Exactly solvable pieces for the SU(3) Heisenberg model on the Union Jack lattice, J = (1, 1)

SU(3) spins, each with three colours, sit on the infinite Union Jack lattice (the dual of the tiling 4.8²). Its 2D cell has two sites (A, B), and A(1,0) is A shifted by (1,0) cells. Each cell's six bonds form two symmetry classes:
class 1, J₁ = 1: A–A(1,0), A–A(0,1) (making a connected net)
class 2, J₂ = 1: A–B, A–B(1,0), A–B(0,−1), A–B(1,−1) (making a connected net)
H = Σ J Pᵢⱼ counts each bond once, and Pᵢⱼ swaps two sites' colours. Bound the ground-state energy per site, e.

Decimal bounds are rounded outwards (lower ones down, upper ones up). Gaps and percentages come from the printed numbers.

Let pₖ be the mean of ⟨P⟩ over class k. The classes have 1 and 2 bonds per site, so e = p₁ + 2p₂. An operator inequality on a small piece, averaged over its symmetry copies, constrains p₁ and p₂ in any state. Minimizing e under such constraints gives a lower bound. A piece's sites are numbered as listed. The sum C of all swaps within a set equals Σ (column − row) over the boxes of its Young diagram, which has at most three rows, and subsets' diagrams combine by the Littlewood–Richardson rule. Diagrams are given by row lengths, in the order of the C terms.

Single bonds allow −1 ≤ p₁, p₂ ≤ 1, so e ≥ −3, with the optimum p = (−1, −1).

Stars.
(a) On the four-arm star {A, B, B(1,0), B(0,−1), B(1,−1)}, P₁₂+P₁₃+P₁₄+P₁₅ = C(1…5) − C(2…5) has minimum −2, at [2,2,1] [2,2] (C = −2, 0) and [3,1,1] [3,1] (C = 0, 2), and next −1, at [4,1] [4] (C = 5, 6). Its four bonds of class 2 give 4p₂ ≥ −2, which the last optimum's −4 violates.
(b) On the eight-arm star {A, B, A(1,0), A(−1,0), A(0,1), A(0,−1), B(1,0), B(0,−1), B(1,−1)}, P₁₂+P₁₃+P₁₄+P₁₅+P₁₆+P₁₇+P₁₈+P₁₉ = C(1…9) − C(2…9) has minimum −2, at [4,4,1] [4,4] (C = 6, 8), [5,3,1] [5,3] (C = 8, 10), [6,2,1] [6,2] (C = 12, 14) and others, and next −1. Its bonds 1–3, 1–4, 1–5, 1–6 (class 1) and 1–2, 1–7, 1–8, 1–9 (class 2) give 4p₁ + 4p₂ ≥ −2, which the last optimum's −8 violates.
By (a) and (b), e = (1/4)(4p₂) + (1/4)(4p₁ + 4p₂) ≥ −1/2 − 1/2 = −1, now at p = (0, −1/2).

Simplices gain nothing, as p = (0, −1/2) still satisfies the one inequality kept for these pieces: p₁ + 2p₂ ≥ −3, from equal weights on the triangle {A, B, A(0,1)}.

Complete multipartite pieces.
(c) On the square {A, B, A(−1,0), A(0,1)} (opposite corners first), P₁₃+P₁₄+P₂₃+P₂₄ = C(1…4) − C(3,4) − C(1,2) has minimum −2, at [2,1,1] [2] [1,1] (C = −2, 1, −1) and [2,2] [2] [2] (C = 0, 1, 1), up to swapping like groups of sites, and next 0, for example at [2,1,1] [1,1] [1,1] (C = −2, −1, −1). Its bonds 1–3, 1–4 (class 1) and 2–3, 2–4 (class 2) give 2p₁ + 2p₂ ≥ −2, which the last optimum's −1 satisfies.
They gain nothing, as p = (0, −1/2) still satisfies all 4 inequalities kept for these pieces. The others aren't listed here.

Pieces with weighted inner bonds gain nothing, as p = (0, −1/2) still satisfies all 29 inequalities kept for these pieces, which aren't listed here.

Trial states give upper bounds.
A group of n sites, antisymmetrized in n colours, has P = −1 inside. Between groups of n and m sites with s colours in common, ⟨P⟩ = s/(nm).
Colour {A, B} with 1,2, {A(0,1), B(0,1)} with 1,3 and {A(0,2), B(0,2)} with 2,3, and repeat by (1,1) and (1,−2). Then p₁ = 1/4 and p₂ = (3 × (−1) + 9 × 1/4)/12 = −1/16, so e ≤ 1/8 = 0.125.
Colour {A, A(0,−1), B(0,−1)} with 1,2,3 and {B, A(−1,0), B(−1,0)} with 1,2,3, and repeat by (1,1) and (1,−2). Then p₁ = (−1 + 5 × 1/3)/6 = 1/9 and p₂ = (4 × (−1) + 8 × 1/3)/12 = −1/9, so e ≤ −1/9 < −0.1111.
Random colours have e = 1, and the second state gains 10/9 on that.

Each row keeps the pieces above it, except in the last column. Gaps run from the exact fractions above to the −1/9 of the second state, relative to that gain.
pieces added | inequalities kept for these pieces (the strongest for each left side) | e ≥ | gap | e ≥ from these and single bonds
single bonds | 4 | −3.0000 | 260% | −3.0000
stars | 7 | −1.0000 | 80% | −1.0000
simplices | 1 | −1.0000 | 80% | −3.0000
complete multipartite pieces | 4 | −1.0000 | 80% | −1.5000
pieces with weighted inner bonds | 29 | −1.0000 | 80% | −1.5000
The last column also rests on:
  4p₂ ≥ −2, from equal weights on the square {A, A(1,0), B(1,0), B(1,−1)} (opposite corners first)
  3p₁ + 5p₂ ≥ −4, from weights 2 (3–4, 3–5) and 1 (1–2, 1–3, 1–4, 1–5) on the 5-site piece {A, A(1,0), B, A(−1,0), A(0,1)}
  p₁ + 7p₂ ≥ −4, from weights 2 (3–4, 3–5) and 1 (1–2, 1–3, 1–4, 1–5) on the 5-site piece {A, B, A(1,0), B(1,0), B(1,−1)}
  for complete multipartite pieces, e = (1/2)(2p₁ + 2p₂) + (1/4)(4p₂) ≥ −1 − 1/2 = −3/2
  for pieces with weighted inner bonds, e = (5/16)(3p₁ + 5p₂) + (1/16)(p₁ + 7p₂) ≥ −5/4 − 1/4 = −3/2
Of the inequalities kept in all rows together, 34 aren't printed above, as no bound in the table needs them.

So −1.0000 ≤ e ≤ −0.1111. The second state leaves slack 14/9 in (a) and 2 in (b). Multiplied by 1/4 and 1/4, that is 44% and 56% of the gap of 8/9. With e ≤ −1/9, single bonds and the lettered inequalities force −0.889 ≤ p₁ ≤ 0.889; −0.500 ≤ p₂ ≤ 0.389.

With unweighted pieces alone, the bound depends on the number of colours as follows:
colours | inequalities that decide | e ≥
2 | p₁ + 2p₂ ≥ 0 (triangle) | 0
3 | 4p₂ ≥ −2 (four-arm star); 4p₁ + 4p₂ ≥ −2 (eight-arm star) | −1
4 | 4p₂ ≥ −3 (four-arm star); 4p₁ + 4p₂ ≥ −3 (eight-arm star) | −3/2
5 | p₂ ≥ −1 (bond); 4p₁ + 4p₂ ≥ −4 (eight-arm star) | −2
6 | p₂ ≥ −1 (bond); 4p₁ + 4p₂ ≥ −5 (eight-arm star) | −9/4
8 | p₂ ≥ −1 (bond); 4p₁ + 4p₂ ≥ −7 (eight-arm star) | −11/4